Exactly solvable pieces for the spin-1/2 Heisenberg model on the stacked martini lattice, J = (1, 1, 1, 1)

Spins 1/2 sit on the infinite stacked martini lattice (identical layers directly above each other). Its 3D cell has four sites (A1 to A3, B), and B(0,−1,0) is B shifted by (0,−1,0) cells. Each cell's ten bonds form four symmetry classes:
class 1, J₁ = 1: A1–A2, A1–A3, A2–A3 (in a layer, making triangles)
class 2, J₂ = 1: A1–B(0,−1,0), A2–B(−1,0,0), A3–B (in a layer, making three-arm stars)
class 3, J₃ = 1: A1–A1(0,0,1), A2–A2(0,0,1), A3–A3(0,0,1) (between layers, making chains)
class 4, J₄ = 1: B–B(0,0,1) (between layers, making chains)
H = Σ J Sᵢ·Sⱼ counts each bond once, with ħ = 1. Bound the ground-state energy per site, e.

Decimal bounds are rounded outwards (lower ones down, upper ones up). Gaps and percentages come from the printed numbers.

Let cₖ be the mean of ⟨S·S⟩ over class k. The classes have 3/4, 3/4, 3/4 and 1/4 bonds per site, so e = (3/4)c₁ + (3/4)c₂ + (3/4)c₃ + (1/4)c₄. An operator inequality on a small piece, averaged over its symmetry copies, constrains c₁, c₂, c₃ and c₄ in any state. Minimizing e under such constraints gives a lower bound. A piece's sites are numbered as listed, and a sum of spins shares its letter with its quantum number.

Single bonds allow −3/4 ≤ c₁, c₂, c₃, c₄ ≤ 1/4, so e ≥ −15/8, with the optimum c = (−3/4, −3/4, −3/4, −3/4).

Stars.
(a) On the five-arm star {A1, A2, A3, A1(0,0,1), A1(0,0,−1), B(0,−1,0)}, K = S₂+…+S₆ and T = S₁+K give S₁·K = (1/2)T(T+1) − (1/2)K(K+1) − 3/8, with minimum −7/4 at (K, T) = (5/2, 2) (next −5/4 at (3/2, 1), then −3/4 at (1/2, 0)). Its bonds 1–2, 1–3 (class 1), 1–6 (class 2) and 1–4, 1–5 (class 3) give 2c₁ + c₂ + 2c₃ ≥ −7/4, which the last optimum's −15/4 violates.
(b) The five-arm star {B, A3, A1(0,1,0), A2(1,0,0), B(0,0,1), B(0,0,−1)} has the levels of (a). Its bonds 1–2, 1–3, 1–4 (class 2) and 1–5, 1–6 (class 4) give 3c₂ + 2c₄ ≥ −7/4, which the last optimum's −15/4 violates.
By (a) and (b), e = (3/8)(2c₁ + c₂ + 2c₃) + (1/8)(3c₂ + 2c₄) ≥ −21/32 − 7/32 = −7/8, now at c = (−1/4, −5/12, −5/12, −1/4).

Simplices.
(c) On the triangle {A1, A2, A3}, T = S₁+S₂+S₃ gives S₁·S₂ + S₁·S₃ + S₂·S₃ = (1/2)T(T+1) − 9/8, with minimum −3/4 at T = 1/2 (next 3/4 at 3/2). Its three bonds of class 1 give 3c₁ ≥ −3/4, which the last optimum's −3/4 just meets.
They gain nothing, as c = (−1/4, −5/12, −5/12, −1/4) still satisfies the one inequality kept for these pieces.

Complete multipartite pieces gain nothing, as c = (−1/4, −5/12, −5/12, −1/4) still satisfies both inequalities kept for these pieces: 2c₁ + 2c₃ ≥ −2, from equal weights on the square {A1, A2(0,0,1), A2, A1(0,0,1)} (opposite corners first); and 2c₂ + c₃ + c₄ ≥ −2, from equal weights on the square {A1, B(0,−1,1), A1(0,0,1), B(0,−1,0)} (opposite corners first).

Pieces with weighted inner bonds.
(d) On the 6-site piece {A1, A1(0,0,1), A1(0,0,−1), B(0,−1,0), A2, A3}, K = S₅+S₆, L = S₂+S₃+S₄+K and T = S₁+L give 2S₁·L + S₅·S₆ = T(T+1) − L(L+1) + (1/2)K(K+1) − 3/2, with minimum −13/4 at (K, L, T) = (0, 3/2, 1) and (1, 5/2, 2) (next −9/4 at (0, 1/2, 0) and (1, 3/2, 1)). Its bonds 1–5, 1–6, 5–6 (class 1), 1–4 (class 2) and 1–2, 1–3 (class 3), counted with their weights, give 5c₁ + 2c₂ + 4c₃ ≥ −13/4, which the last optimum's −15/4 violates.
The new optimum also rests on a piece of an earlier kind.
(e) On the three-arm star {A1, A1(0,0,1), A1(0,0,−1), B(0,−1,0)}, K = S₂+S₃+S₄ and T = S₁+K give S₁·K = (1/2)T(T+1) − (1/2)K(K+1) − 3/8, with minimum −5/4 at (K, T) = (3/2, 1) (next −3/4 at (1/2, 0), then 1/4 at (1/2, 1)). Its bonds 1–4 (class 2) and 1–2, 1–3 (class 3) give c₂ + 2c₃ ≥ −5/4, which the last optimum's −5/4 just meets.
By (e), (b) and (d), e = (3/40)(c₂ + 2c₃) + (1/8)(3c₂ + 2c₄) + (3/20)(5c₁ + 2c₂ + 4c₃) ≥ −3/32 − 7/32 − 39/80 = −4/5, now at c = (−3/20, −1/4, −1/2, −1/2).

Trial states give upper bounds.
Point the spins in a plane, with A1 at 0°, A2 at 120°, A3 at 240°, B at 60°, and turn them by 120°, 240° and 180° per cell along the three axes. Then c₁ = (1/4)cos 120°, c₂ = (1/4)cos 180°, c₃ = (1/4)cos 180° and c₄ = (1/4)cos 180°, so e ≤ −17/32 = −0.53125.
Put A2 and B down and A1 and A3 up, reversing with each step along the first or third axis. Then 2 of 3, 3 of 3, 3 of 3 and 1 of 1 bonds are antiparallel, so c = (−1/12, −1/4, −1/4, −1/4) and e ≤ −1/2 = −0.5.
On each antiparallel bond, with i up and j down, now apply exp(−2iθ SˣᵢSʸⱼ), and write s = sin θ, u = cos θ. These gates commute, and a partner of spin S shortens a site's mean spin by u^(2S). Summing 2S over a site's partners gives m = 4 (A1, A3) and 5 (A2, B). With g = uᵐ⁻¹, a gated bond's ⟨S·S⟩ is multiplied by gᵢgⱼ + s(gᵢ + gⱼ), and any other's by u^(2S) for each partner that its ends don't share:
  c₁ = (1/12)u⁶ − (1/6)u⁷ − (1/6)su³ − (1/6)su⁴
  c₂ = −(1/6)u⁷ − (1/12)u⁸ − (1/6)su³ − (1/3)su⁴
  c₃ = −(1/6)u⁶ − (1/12)u⁸ − (1/3)su³ − (1/6)su⁴
  c₄ = −(1/4)u⁸ − (1/2)su⁴
At s = 0.25, c ≈ (−0.1387, −0.3084, −0.3140, −0.3030) and e ≤ −0.6465.
Or isolate the squares {A1, A2(0,0,1), A2, A1(0,0,1)} and {A3, B(0,0,1), B, A3(0,0,1)}, repeated by (1,0,0), (0,1,0) and (0,0,2). Rotation-averaged ground states make all other bonds vanish. On {A1, A2(0,0,1), A2, A1(0,0,1)}, K = S₁+S₂, L = S₃+S₄ and T = K+L give K·L = (1/2)T(T+1) − (1/2)L(L+1) − (1/2)K(K+1), with minimum −2 at (K, L, T) = (1, 1, 0). So e ≤ (−2 × 2)/8 = −1/2 = −0.5.

Each row keeps the pieces above it, except in the last column. Gaps run from the exact fractions above to the −0.6465 of the gated state, relative to its magnitude.
pieces added | inequalities kept for these pieces (the strongest for each left side) | e ≥ | gap | e ≥ from these and single bonds
single bonds | 8 | −1.8750 | 190% | −1.8750
stars | 20 | −0.8750 | 35% | −0.8750
simplices | 1 | −0.8750 | 35% | −1.5000
complete multipartite pieces | 2 | −0.8750 | 35% | −1.3750
pieces with weighted inner bonds | 11 | −0.8000 | 24% | −1.1250
The last column also rests on:
  for simplices, e = (3/4)c₂ + (3/4)c₃ + (1/4)c₄ + (1/4)(3c₁) ≥ −9/16 − 9/16 − 3/16 − 3/16 = −3/2
  for complete multipartite pieces, e = (1/4)c₁ + (1/4)c₂ + (1/4)(2c₁ + 2c₃) + (1/4)(2c₂ + c₃ + c₄) ≥ −3/16 − 3/16 − 1/2 − 1/2 = −11/8
  for pieces with weighted inner bonds, e = (9/20)c₂ + (3/20)c₃ + (1/4)c₄ + (3/20)(5c₁ + 2c₂ + 4c₃) ≥ −27/80 − 9/80 − 3/16 − 39/80 = −9/8
Of the inequalities kept in all rows together, 27 aren't printed above, as no bound in the table needs them.

So −0.8000 ≤ e ≤ −0.6465. The gated state leaves slack 0.3136 in (e), 0.2188 in (b) and 0.6837 in (d). Multiplied by 3/40, 1/8 and 3/20, that is 15%, 18% and 67% of the gap of 0.1535. With e ≤ −0.6465, single bonds and the lettered inequalities force −0.250 ≤ c₁ ≤ 0.055; c₃ ≤ 0.055.

Varying J₄ alone also uses:
  3c₂ ≥ −5/4, from equal weights on the three-arm star {B, A3, A1(0,1,0), A2(1,0,0)}
  2c₂ + 2c₄ ≥ −3/2, from equal weights on the four-arm star {B, A3, A1(0,1,0), B(0,0,1), B(0,0,−1)}
  5c₁ + 4c₃ ≥ −11/4, from weights 2 (1–2, 1–3, 1–4, 1–5) and 1 (4–5) on the 5-site piece {A1, A1(0,0,1), A1(0,0,−1), A2, A3}
The bound is then a broken line:
J₄ | optimal c | e ≥
0 to 1 | (−3/20, −5/12, −5/12, −1/4) | −59/80 − (1/16)J₄
1 to 2 | (−3/20, −1/4, −1/2, −1/2) | −27/40 − (1/8)J₄